Local energies of the spin-(1, ½) Ising chain with single-ion anisotropy and a field along x

Each cell n ∈ ℤ has spins aₙ and bₙ of lengths 1 and ½ (ħ = 1), and

H = Σₙ [aᶻₙbᶻₙ + bᶻₙaᶻₙ₊₁ − 0.5 (aᶻₙ)² − aˣₙ − bˣₙ].

Bound the ground-state energy per cell, e, by Barta's inequality with Jastrow functions.

Bounds are rounded outwards (lower ones down, upper ones and ⟨H⟩ up). Gaps come from the printed bounds.

No off-diagonal element in the z basis is positive. The ground state is then nonnegative, so for any ψ > 0, e is an average of the local energy Hψ/ψ per cell over configurations, and at least its minimum. For spins of length s and z component m, put ψ = φ Π √binomial(2s, s + m). A step from m to m ± 1 then contributes s ∓ m in place of a square root. A pattern lists the sites in the order a₁, b₁, a₂, … and repeats. In patterns, +, 0 and − are m = 1, 0 and −1.

For φ = 1 the local energy is −1 on +↑, −3 on +↓, −1.5 on 0↑, −2 on +↑+↓ and −2.25 on +↓0↓, and a search of all patterns finds nothing lower than −3.

For φ = Πₙ u^((aᶻₙ)²), lowering aᶻₙ multiplies φ by u^(−2aᶻₙ + 1); lowering bᶻₙ, by 1 (with the values before the move).

pattern | local energy | at u = 2
+↑ | −u⁻¹ | −0.5000
+↓ | −2 − u⁻¹ | −2.5000
0↑ | −0.5 − u | −2.5000
+↑+↓ | −1 − u⁻¹ | −1.5000
+↓0↓ | −1.25 − 0.5(u⁻¹ + u) | −2.5000

Each piece of the local energy depends on at most two consecutive spins, so a configuration is a path through overlapping words, and the lowest is a cycle. The table shows a few, including the lowest from a search of them all, the pattern +↓, so e ≥ −2.5.

For φ = Πₙ u^((aᶻₙ)²) v^(2 (aᶻₙbᶻₙ + bᶻₙaᶻₙ₊₁)), lowering aᶻₙ multiplies φ by u^(−2aᶻₙ + 1) v^(−2bᶻₙ₋₁ − 2bᶻₙ); lowering bᶻₙ, by v^(−2aᶻₙ − 2aᶻₙ₊₁).

pattern | local energy | at u = 10/7, v = 7/9
+↑ | 0.5 − u⁻¹v⁻² − 0.5v⁻⁴ | −2.0234
+↓ | −1.5 − u⁻¹v² − 0.5v⁴ | −2.1064
0↑ | −0.5 − 0.5(uv⁻² + uv²) | −2.1129
+↑+↓ | −0.5 − u⁻¹ − 0.25(v⁻⁴ + v⁴) | −1.9746
+↓0↓ | −0.75 − 0.5(u⁻¹v² + v²) − 0.25(uv⁻² + uv²) | −2.0706

With words of three spins, the search finds no cycle below the pattern 0↑, so e ≥ −2.1129.

For φ = Πₙ u^((aᶻₙ)²) v^(2 (aᶻₙbᶻₙ + bᶻₙaᶻₙ₊₁)) w^(aᶻₙaᶻₙ₊₁) t^(2 bᶻₙbᶻₙ₊₁), lowering aᶻₙ multiplies φ by u^(−2aᶻₙ + 1) v^(−2bᶻₙ₋₁ − 2bᶻₙ) w^(−aᶻₙ₋₁ − aᶻₙ₊₁); lowering bᶻₙ, by v^(−2aᶻₙ − 2aᶻₙ₊₁) t^(−2bᶻₙ₋₁ − 2bᶻₙ₊₁).

pattern | local energy | at u = 9/7, v = 11/14, w = 10/9, t = 13/12
+↑ | 0.5 − u⁻¹v⁻²w⁻² − 0.5v⁻⁴t⁻² | −1.6384
+↓ | −1.5 − u⁻¹v²w⁻² − 0.5v⁴t⁻² | −2.0513
0↑ | −0.5(t⁻² + uv⁻² + uv²) | −1.8642
+↑+↓ | −0.5 − u⁻¹w⁻² − 0.25(v⁻⁴t² + v⁴t²) | −2.0117
+↑−↓ | −0.5 − u⁻¹w² − 0.5t² | −2.0470
+↓0↓ | −0.75 − 0.5(u⁻¹v² + v²t⁻²) − 0.25(uv⁻²w² + uv²w⁻²) | −2.05661
+↑+↓0↓ | −1/3 − (2/3)u⁻¹w⁻¹ − (1/6)(v⁻⁴t² + uv⁻²w² + uv²w⁻²) − (1/3)v² | −2.0547

With words of five spins, the search finds no cycle below the pattern +↓0↓, so e ≥ −2.0567.

A matrix-product state of bond dimension 32 gives e ≤ −1.985. Each row below optimizes one factor for every product of z components of its type and of even degree. Distances count places in the order above. The factors printed above were simplified, so a row of the same type can do better. A gap is the distance to −1.985 as a fraction of that bound's depth below the infinite-temperature energy of −1/3.

products | factors | e ≥ | gap | some lowest patterns | ⟨H⟩ in ψ | time
one site | 1 | −2.5 | 31% | 0↓, −↑ | −1.69999 | 0.01 s
pairs, distance ≤ 1 | 3 | −2.101 | 7.0% | +↑, 0↓, −↑ | −1.963 | 0.01 s
pairs, distance ≤ 2 | 5 | −2.054 | 4.2% | −↑, +↑−↓, +↓0↓ | −1.974 | 0.01 s
pairs, distance ≤ 3 | 7 | −2.047 | 3.8% | −↑, +↑+↓, +↑−↓ | −1.974 | 0.02 s
pairs, distance ≤ 4 | 9 | −2.042 | 3.5% | −↑, +↑−↑+↓, +↑−↑−↓ | −1.973 | 0.09 s
pairs, distance ≤ 5 | 11 | −2.041 | 3.4% | +↑+↓+↓, +↑−↑+↓, +↑−↑−↓ | not computed | 0.4 s
degree ≤ 4, distance ≤ 2 | 9 | −2.028 | 2.6% | +↓, 0↑, −↑ | −1.9783 | 0.03 s
degree ≤ 4, distance ≤ 3 | 19 | −2.014 | 1.8% | +↑, +↓, 0↑ | −1.9816 | 0.1 s

So local energies and that state give −2.014 ≤ e ≤ −1.985. The lower bound comes from the optimized factors of the row “degree ≤ 4, distance ≤ 3”, by a separate certificate that is not printed. For comparison, locally translation-invariant density matrices on five spins give e ≥ −2.002 (0.2 s), a gap of 0.017, which is 1.7 times narrower than the 0.029 of local energies. Altogether, with those density matrices, −2.002 ≤ e ≤ −1.985.